Cluster expansion of a lattice gas on the fcc lattice: how to share the energy among clusters

The infinite fcc lattice consists of the integer points (x, y, z) with x + y + z even, with metric R² = x² + y² + z². Each site has an occupation n = 0 or 1, and H = Σ V nᵢnⱼ + Σ W nᵢnⱼnₖ − Σ μ nᵢ, counting each pair once, with couplings labelled by symmetry class. W₁ acts on every image of the equilateral triangle (0,0,0), (1,1,0), (1,0,1) (8 per site). W₂ acts on every image of the right triangle (0,0,0), (2,0,0), (1,1,0) (12 per site).

class | R² | example | pairs per site
1 | 2 | (0,0,0) to (1,1,0) | 6
2 | 4 | (0,0,0) to (2,0,0) | 3
3 | 6 | (0,0,0) to (2,1,1) | 12

Bound the ground-state energy per site, E₀, for (V₁, V₂, V₃, W₁, W₂, μ) = (5, 2, −1, 1, −1, 28), (−3, 2, 1, −1, 1, 9) and (5, −1, 3, 2, −1, 49).

With spatial averages θ = ⟨n⟩, P = ⟨nᵢnⱼ⟩ and T = ⟨nᵢnⱼnₖ⟩, the energy per site is E = 6V₁P₁ + 3V₂P₂ + 12V₃P₃ + 8W₁T₁ + 12W₂T₂ − μθ. If a cluster's energy ε averages to E over its symmetry images, then E₀ ≥ min ε. Equal shares divide each coefficient by the number of such terms in the cluster. Optimized shares, from a linear program, move weight between terms that are congruent under the lattice's symmetries. Consistent marginals also allow differences of congruent products that are not in H, which average to zero too. Every bound is checked exactly on all states. The clusters need not be nested, and a site's letter also stands for its value.

sites | cluster | terms in θ, P₁, P₂, P₃, T₁, T₂ | states up to symmetry
6 | a (0,0,0), b (2,0,0), c (1,1,0), d (1,0,1), e (0,1,1), f (2,1,1) | 6, 11, 2, 2, 8, 4 | 21
8 | a (0,−1,−1), b (1,0,−1), c (1,−1,0), d (0,0,0), e (2,0,0), f (1,1,0), g (1,0,1), k (2,1,1) | 8, 18, 3, 6, 14, 12 | 46
10 | a (0,0,0), b (1,1,0), c (2,2,0), d (1,0,1), e (0,1,1), f (2,1,1), g (1,2,1), k (2,0,2), l (1,1,2), m (0,2,2) | 10, 24, 3, 12, 20, 12 | 90
13 | a (1,0,−1), b (0,1,−1), c (2,1,−1), d (1,2,−1), e (0,0,0), f (2,0,0), g (1,1,0), k (0,2,0), l (2,2,0), m (1,0,1), o (0,1,1), p (2,1,1), r (1,2,1) | 13, 36, 12, 24, 32, 36 | 288
14 | a (0,0,0), b (2,0,0), c (1,1,0), d (0,2,0), e (2,2,0), f (1,0,1), g (0,1,1), k (2,1,1), l (1,2,1), m (0,0,2), o (2,0,2), p (1,1,2), r (0,2,2), s (2,2,2) | 14, 36, 15, 24, 32, 36 | 554

The 6-site cluster can be checked by hand. The table below lists its states up to symmetry, with their sums of the terms in θ, P₁, P₂, P₃, T₁, T₂, and their energies.
For (5, 2, −1, 1, −1, 28), equal shares for (θ, P₁, P₂, P₃, T₁, T₂) are (−14/3, 30/11, 3, −6, 1, −3), which gives ε₁ ≥ −634/33. Adding (43/33)(a + b + e + f) − (86/33)(c + d) + (3/11)(ac + ad + bc + bd + ce + cf + de + df) − (24/11)cd, which averages to 0, gives ε₁′ ≥ −14.
For (−3, 2, 1, −1, 1, 9), equal shares are (−3/2, −18/11, 3, 6, −1, 3), which gives ε₂ ≥ −218/11. Adding −(21/5)(a + b + e + f) + (42/5)(c + d) − (421/220)(ac + ad + bc + bd + ce + cf + de + df) + (332/55)cd + (51/11)(ae + bf) − (6/5)(acd + bcd + cde + cdf) + (6/5)(ace + ade + bcf + bdf), which averages to 0, gives ε₂′ ≥ −42/5.
For (5, −1, 3, 2, −1, 49), equal shares are (−49/6, 30/11, −3/2, 18, 2, −3), which gives ε₃ ≥ −259/11. Adding (17/84)(a + b + e + f) − (17/42)(c + d) + (164/77)(ac + ad + bc + bd + ce + cf + de + df) − (375/77)cd − (937/154)(ae + bf), which averages to 0, gives ε₃′ ≥ −135/7.

abcdef | sums of its terms | 33ε₁ | 11ε₁′ | 22ε₂ | 20ε₂′ | 66ε₃ | 28ε₃′
000000 | 0, 0, 0, 0, 0, 0 | 0 | 0 | 0 | 0 | 0 | 0
000001 | 1, 0, 0, 0, 0, 0 | −154 | −37 | −33 | −114 | −539 | −223
000011 | 2, 0, 1, 0, 0, 0 | −209 | −41 | 0 | −168 | −1177 | −488
000100 | 1, 0, 0, 0, 0, 0 | −154 | −80 | −33 | 138 | −539 | −240
000101 | 2, 1, 0, 0, 0, 0 | −218 | −84 | −102 | −47 | −898 | −327
000111 | 3, 2, 1, 0, 0, 1 | −282 | −88 | −39 | −112 | −1554 | −540
001100 | 2, 1, 0, 0, 0, 0 | −218 | −154 | −102 | 364 | −898 | −540
001101 | 3, 3, 0, 0, 1, 0 | −159 | −114 | −229 | 64 | −945 | −435
001111 | 4, 5, 1, 0, 2, 2 | −199 | −107 | −158 | −56 | −1487 | −540
010001 | 2, 1, 0, 0, 0, 0 | −218 | −44 | −102 | −168 | −898 | −540
010010 | 2, 0, 0, 1, 0, 0 | −506 | −140 | 66 | −108 | 110 | 58
010011 | 3, 1, 1, 1, 0, 0 | −471 | −114 | 63 | −102 | −348 | −301
010101 | 3, 3, 0, 0, 1, 0 | −159 | −47 | −229 | −168 | −945 | −452
010110 | 3, 2, 0, 1, 0, 0 | −480 | −154 | −39 | −112 | −69 | 90
010111 | 4, 4, 1, 1, 1, 1 | −421 | −117 | −34 | −113 | −413 | −161
011101 | 4, 6, 0, 0, 4, 0 | 56 | −22 | −436 | −168 | −548 | −312
011110 | 4, 5, 0, 1, 2, 0 | −298 | −140 | −224 | −116 | 196 | 174
011111 | 5, 8, 1, 1, 5, 2 | −182 | −81 | −233 | −168 | 98 | 87
110011 | 4, 2, 2, 2, 0, 0 | −634 | −154 | 192 | 24 | 382 | −156
110111 | 5, 6, 2, 2, 2, 2 | −560 | −146 | 103 | 6 | 431 | 92
111111 | 6, 11, 2, 2, 8, 4 | −264 | −88 | −110 | −100 | 1188 | 504

For (5, 2, −1, 1, −1, 28), take particles only where 2x + z ≡ 0, 1 mod 4 (4-site cell, chalcopyrite-like order). Its moments (θ, P₁, P₂, P₃, T₁, T₂) are (1/2, 1/6, 1/3, 1/3, 0, 1/12), so E₀ ≤ −12. The table gives a lowest state of each cluster under equal shares, and its lower bounds. Gaps, in brackets, are relative to the ordering energy (a uniformly random configuration’s energy minus this one’s), −17/2 + 12 = 7/2. Consistent marginals gain nothing over optimized shares on these clusters.

sites | lowest state | equal | optimized
6 | 110011 | −634/33 (206%) | −14 (57%)
8 | 10111101 | −305/21 (72%) | −12
10 | 0111100101 | −149/10 (83%) | −12
13 | 1111110111111 | −232/13 (167%) | −49/4 (7.1%)
14 | 11011011011011 | −74/5 (80%) | −12

So E₀ = −12. On 6 sites equal shares pick 110011, which, averaged over the cluster's symmetries, gives ⟨c⟩ = 0 but ⟨a⟩ = 1, although these are congruent.

For (−3, 2, 1, −1, 1, 9), take vacancies only where x + y − z ≡ 0 mod 3 (3-site cell, space group P-3m1). Its moments are (2/3, 1/2, 1/3, 5/12, 5/12, 1/3), so E₀ ≤ −22/3. Gaps, in brackets, are relative to the ordering energy, −4 + 22/3 = 10/3. Consistent marginals gain nothing over optimized shares on these clusters.

sites | lowest state | equal | optimized
6 | 011101 | −218/11 (375%) | −42/5 (32%)
8 | 00001111 | −179/14 (164%) | −17/2 (35%)
10 | 0010011111 | −43/4 (103%) | −17/2 (35%)
13 | 0011101011100 | −128/13 (75%) | −22/3
14 | 01110111110101 | −428/35 (147%) | −39/5 (14%)

So E₀ = −22/3.

For (5, −1, 3, 2, −1, 49), take particles only where y ≡ 0 mod 2 (2-site cell, L1₀ order). Its moments are (1/2, 1/6, 1/2, 1/6, 0, 1/6), so E₀ ≤ −17. Gaps, in brackets, are relative to the ordering energy, −33/4 + 17 = 35/4. Consistent marginals gain nothing over optimized shares on these clusters.

sites | lowest state | equal | optimized
6 | 000111 | −259/11 (75%) | −135/7 (26%)
8 | 00111100 | −143/6 (78%) | −17
10 | 0101111010 | −23 (69%) | −17
13 | 0000111110000 | −232/13 (9.7%) | −17
14 | 11011000011011 | −152/5 (153%) | −17

So E₀ = −17. On 6 sites equal shares pick 000111, which gives ⟨ae⟩ = 0 but ⟨ac⟩ = 1/4.

The linear programs for the two largest clusters took 0.1 s on 13 sites and 0.2 s on 14 sites.